Lower bounds from smaller clusters, for charges (−1, +5, −2, −2) of masses (10, 1, 1, 1) in a plane

Four point charges move in a continuous plane, with H = Σ pᵢ²/2mᵢ + Σᵢ<ⱼ qᵢqⱼ/rᵢⱼ and ħ = 1. Particles 1 to 4 have charges −1, +5, −2, −2 and masses 10, 1, 1, 1. E is the bottom of the spectrum, at zero total momentum, with identical particles symmetric in space. Labels such as 12 name groups of particles. Bound E by splitting H.

Bounds are rounded outwards (lower ones down, upper ones up). Gaps, and percentages of them, come from the printed numbers.

If H is split into pieces, E is at least the sum of their ground energies. An attraction −g/r with kinetic energy νk²/2, where the momentum k is conjugate to the separation, has the ground energy −2g²/ν. An isolated pair has ν = 1/mᵢ + 1/mⱼ:
attracting pairs | g | ν | energy alone
12 | 5 | 1.1 | −45.45
23, 24 | 10 | 2 | −100

Drop the repulsions (13, 14, 34) and divide each particle's kinetic energy equally among its attractions. Rounded down, the pairs get ν₁₂ = 13/30; ν₂₃ = ν₂₄ = 4/3, so E ≥ −2[25/(13/30) + 2 × 100/(4/3)] ≥ −415.39. Better, particle 2 gives 0.52 to 12, 0.24 to 23 and 0.24 to 24. Then ν₁₂ = 0.62; ν₂₃ = ν₂₄ = 1.24, and E ≥ −2[25/0.62 + 2 × 100/1.24] ≥ −403.23.

At zero total momentum p₁ can be eliminated, and any combination Σcₙpₙ with cⱼ − cᵢ = 1 (and c₁ = 0) is conjugate to the separation of i and j. A semidefinite program picks
k₁₂ = p₂ + 0.582p₃ + 0.582p₄, ν₁₂ = 0.758
k₂₃ = −0.311p₂ + 0.689p₃ − 0.065p₄, ν₂₃ = 1.758
k₂₄ = −0.311p₂ − 0.065p₃ + 0.689p₄, ν₂₄ = 1.758
To three decimals, Σνk² is 1.098p₂² + 1.099p₃² + 1.099p₄² + 0.2p₂·p₃ + 0.2p₂·p₄ + 0.199p₃·p₄, and twice the kinetic energy is 1.1p₂² + 1.1p₃² + 1.1p₄² + 0.2p₂·p₃ + 0.2p₂·p₄ + 0.2p₃·p₄. Unrounded, the latter minus the former is positive semidefinite. So E ≥ −2[25/0.758 + 2 × 100/1.758] ≥ −293.50.

A triple can also keep part of a repulsion. Each takes a positive part of the kinetic form, which fixes its three ν (rounded here, with their shares of the isolated values; the rest of each is spent in triples that lack that pair). Its energy is at least inf (hφ)/φ for its Hamiltonian h and any φ > 0 (Barta). Here log φ is a polynomial of 255 terms in compactified distances, and Bernstein expansions verify the infimum. With optimized shares:
123 (and likewise 124): potential −2.5/r₁₂ − 4.3/r₂₃ + 2/r₁₃, with ν₁₂ = 0.4857 (44%), ν₂₃ = 0.8854 (44%), ν₁₃ = 0.3265 (30%). Its pair 23 alone would have −41.77, and the triple is above −50.811.
234: potential −5.7/r₂₃ − 5.7/r₂₄ + 4/r₃₄, with ν₂₃ = 1.069 (53%), ν₂₄ = 1.069 (53%), ν₃₄ = 0.853 (43%). Its pair 23 alone would have −60.79, and the triple is above −82.244.
So E ≥ −2 × 50.811 − 82.244 ≥ −183.87.

From above, 200 correlated Gaussians give E ≤ −176.29, in ball arithmetic. Relative to that energy:
pieces | E ≥ | gap | seconds
pairs, equal shares | −415.39 | 136% | –
pairs, tuned shares | −403.23 | 129% | –
pairs, mixed momenta | −293.50 | 66% | 0.03
triples | −183.87 | 4.3% | 94
Thus −183.87 ≤ E ≤ −176.29, from the row for triples. Triples close 94% of the gap that pairs leave.

The rest is uncertified. The triples' own trial energies add up to −181.99, so up to about 25% of their gap comes from bounding them, and the rest from the splitting. With the repulsions dropped, the best triples would give about −286. In the Gaussian state the repulsion is 43.2 (13, 14) and 39.1 (34), or 70% of the pairs' gap of 117.21. Each triple's mean in that state exceeds its bound. The last column is the loss, relative to |E|, of the best splitting without that triple and its copies.
triple | mean | excess, over all copies | loss without it
123 (×2) | −48.440 | 4.742 | 31%
234 | −79.413 | 2.831 | 26%

The relaxations' optimal ⟨1/r⟩, beside the Gaussian state's:
pairs | coupling | pairs' optimum | triples' optimum | Gaussians
12 | −5 | 26.4 | 18 | 17.4
13, 14 | +2 | dropped | 10 | 10.8
23, 24 | −10 | 22.8 | 17 | 17.4
34 | +4 | dropped | 8.9 | 9.77